Frustrating spins 2 on a triangular antiprism

All 6 sites have spin s = 2. H = Σ J Sᵢ·Sⱼ over 12 bonds:
J = 3 on 1–2, 2–3, 4–5, 4–6
J = 1 on 1–4, 2–5, 2–6, 3–4
J = x on 1–3, 1–5, 3–6, 5–6
As x rises from 0, bound the first point x* at which the ground state's total spin changes.

Bounds are rounded outwards (lower ones down, upper ones up), and the intercepts and slopes of the states' lines are rounded up. Percentages come from the printed bounds.

Write H = A + xB. For x ≤ 0, Lieb–Mattis applies to the sublattices {1,3,5,6} and {2,4}, of spins 4×2 = 8 and 2×2 = 4, so S = 4. Let E be the lowest energy with S = 4, and F that of the other 12 sectors. Certified diagonalization (0.1 s) gives, at x = 0:
S | multiplets | energy ≥ | slope ⟨B⟩ ≤
0 | 65 | −50.223 | 1.507
1 | 180 | −55.350 | 4.343
2 | 260 | −61.185 | 7.627
3 | 295 | −67.305 | 11.412
4 | 285 | −73.595 | 15.703
5 | 240 | −63.323 | 15.762
6 | 180 | −51.054 | 15.811
7 | 120 | −36.791 | 15.857
The 5 sectors left out have energy ≥ −20.542.

Split B into solvable pieces, with S(…) summing spins:
  S(1,6)·S(3,5) ≥ −4×(4 + 1) = −20
So B ≥ −20. By Weyl, F ≥ −67.305 − 20x while E's state at x = 0 gives E ≤ −73.594 + 15.703x, so x* ≥ 6.289/35.703 ≥ 0.176.

E and F are concave, so they lie above their chords and below their states' lines ⟨A⟩ + x⟨B⟩. The spin holds while one of E's lines is under F's chords, and has changed once one of F's lines is under E's chords. A coarse scan first finds the spin changed at x = 1.5, so start there.
x = 1.5: E ≥ −50.239 with line −73.292 + 15.37x, and F ≥ −57.103 (S = 1) with line −49.472 − 5.087x.
  −73.594 + 15.703x minus F's chord is −6.289 at 0 and 7.0635 at 1.5, so x* ≥ 1.5×6.289/13.3525 ≥ 0.70.
  −49.472 − 5.087x minus E's chord is 24.123 at 0 and −6.8635 at 1.5, so x* ≤ 1.5×24.123/30.9865 ≤ 1.17.
x = 1: E ≥ −57.968 with line −73.497 + 15.531x, and F ≥ −57.807 (S = 3) with line −65.466 + 7.66x.
  [0, 1] is safe: at worst, at 1, −57.966 < −57.807.
  −73.497 + 15.531x minus F's chord is −0.159 at 1 and 6.9025 at 1.5, so x* ≥ 1 + 0.5×0.159/7.0615 ≥ 1.0112.
  −65.466 + 7.66x minus E's chord is 0.162 at 1 and −3.737 at 1.5, so x* ≤ 1 + 0.5×0.162/3.899 ≤ 1.0208.
x = 1.025: E ≥ −57.5789 with line −73.4911 + 15.5243x, and F ≥ −57.6152 (S = 3) with line −65.4626 + 7.6562x.
  −73.4911 + 15.5243x minus F's chord is −0.1598 at 1 and 0.0365075 at 1.025, so x* ≥ 1 + 0.025×0.1598/0.1963075 ≥ 1.0203.
  −65.4626 + 7.6562x minus E's chord is 0.1616 at 1 and −0.036095 at 1.025, so x* ≤ 1 + 0.025×0.1616/0.197695 ≤ 1.0205.

So 1.0203 ≤ x* ≤ 1.0205. The width is 0.020% of the lower end, and Weyl's bound reached 17% of that end. To first order in x, S = 3 would cross at (−67.305 + 73.595)/(15.703 − 11.412) ≈ 1.47. Classical spins start to cant near 1.00. Further diagonalization finds a ground state with S = 3 at x = 1.03; S = 1 at x = 1.5; S = 0 at x = 2; S = 1 at x = 3; S = 2 at x = 5; S = 0 at x = 10.